Cutting a wheel with 6 spokes into fragments: lower bounds in the Hubbard model

The seven sites have one orbital each, and the 12 bonds are 1–2–…–7, 1–6, 1–7, 2–7, 3–7, 4–7 and 5–7. The Hamiltonian is H = −t Σ hᵢⱼ + U Σ nᵢ↑nᵢ↓, where hᵢⱼ = Σσ (c†ᵢσ cⱼσ + h.c.) hops along a bond. Here t = 1 and U = 12, so energies are in units of t.

We bound E₀, the lowest energy of this finite lattice model with eight electrons, using interacting pieces of at most four sites.

Bounds are rounded outwards (lower ones down, upper ones up, after a tiny safety margin that can shift even round values). Gaps and percentages come from the printed numbers.

From above, the best determinant found, with Sᶻ = 3, gives 8.355 and a Lanczos vector of spin 0 over 1225 determinants gives E₀ ≤ 7.779, with a hopping energy of −5.34. For a lower bound, put xᵢ = nᵢ − 1 and qᵢ = xᵢ²/2. Since Σxᵢ = 1, the on-site terms equal 12Σqᵢ + 6, and any multiple μ(Σxᵢ − 1) can be subtracted. If H is cut into pieces, E₀ is at least the sum of their lowest eigenvalues, each taken over all electron numbers N and spins S (Anderson's bound).

Start with the triangles. Each term is shared equally among those of the six pieces that contain it. Here μ = 4.2, which leaves a constant of 10.2. Like pieces share a row.

piece | how many | N, S | energy ≥
−h₁₂ − 0.5(h₁₇ + h₂₇) + 6(q₁ + q₂) + 2q₇ − 2.1(x₁ + x₂) − 0.7x₇ | 6 | 3, 1/2 | −0.708

So E₀ ≥ 10.2 − 6×0.708 = 5.952.

The next table tunes the shares, then adds a free-electron piece that spans the whole graph (its minimum is −Σ|one-electron levels|), and then lets overlapping pieces trade terms Sᵢ·Sⱼ, xᵢxⱼ and longer hops that cancel in the sum. Each entry has its own tuned μ.

pieces | how many | sites in each | equal | tuned | free piece | trades | gap/hopping energy | seconds
bonds | 12 | 2 | 0.25 | 0.40 | 3.91 | 3.91 | 72% | 0.2
connected triples | 21 | 3 | 4.04 | 6.16 | 6.16 | 6.20 | 30% | 1.0
triangles | 6 | 3 | 6.14 | 6.14 | 6.14 | 6.14 | 31% | 0.2
connected sets of four | 26 | 4 | 5.44 | 7.02 | 7.02 | 7.12 | 12% | 1.7
fused triangles (joined in pairs where they share a bond) | 6 | 4 | 6.79 | 7.02 | 7.02 | 7.11 | 13% | 0.3

For the connected sets of four, the three steps remove 68%, 0% and 4% of the equal shares' gap.

Here is a whole certificate on the fused triangles, with the shares from the column “trades” rounded. Here μ = 3.88, which leaves a constant of 9.88. Copies are images under the symmetries of H. A piece's slack is its mean in the symmetry-averaged trial state less its bound.

piece | copies | N, S | energy ≥ | slack
−0.5(h₁₂ + h₂₃) − 0.35(h₁₇ + h₃₇) − 0.3h₂₇ + 3.07(q₁ + q₃) + 5.86q₂ + 2q₇ − 0.92(x₁ + x₃) − 2.04x₂ − 0.65x₇ − 0.21(x₁x₇ + x₃x₇) + 0.42x₂x₇ − 0.07(S₁·S₇ + S₃·S₇) + 0.14S₂·S₇ | 6 | 4, 0 | −0.469 | 0.118
0.02x₇ | 1 | free | −0.021 | 0.025

So E₀ ≥ 9.88 − 6×0.469 − 0.021 = 7.045. The slacks of all copies add up to 0.733, which is this certificate's gap up to rounding, and 97% of that lies in the piece on {1, 2, 3, 7} and its images. The best entry in the table of all the cuts gives 7.12 ≤ E₀ ≤ 7.779.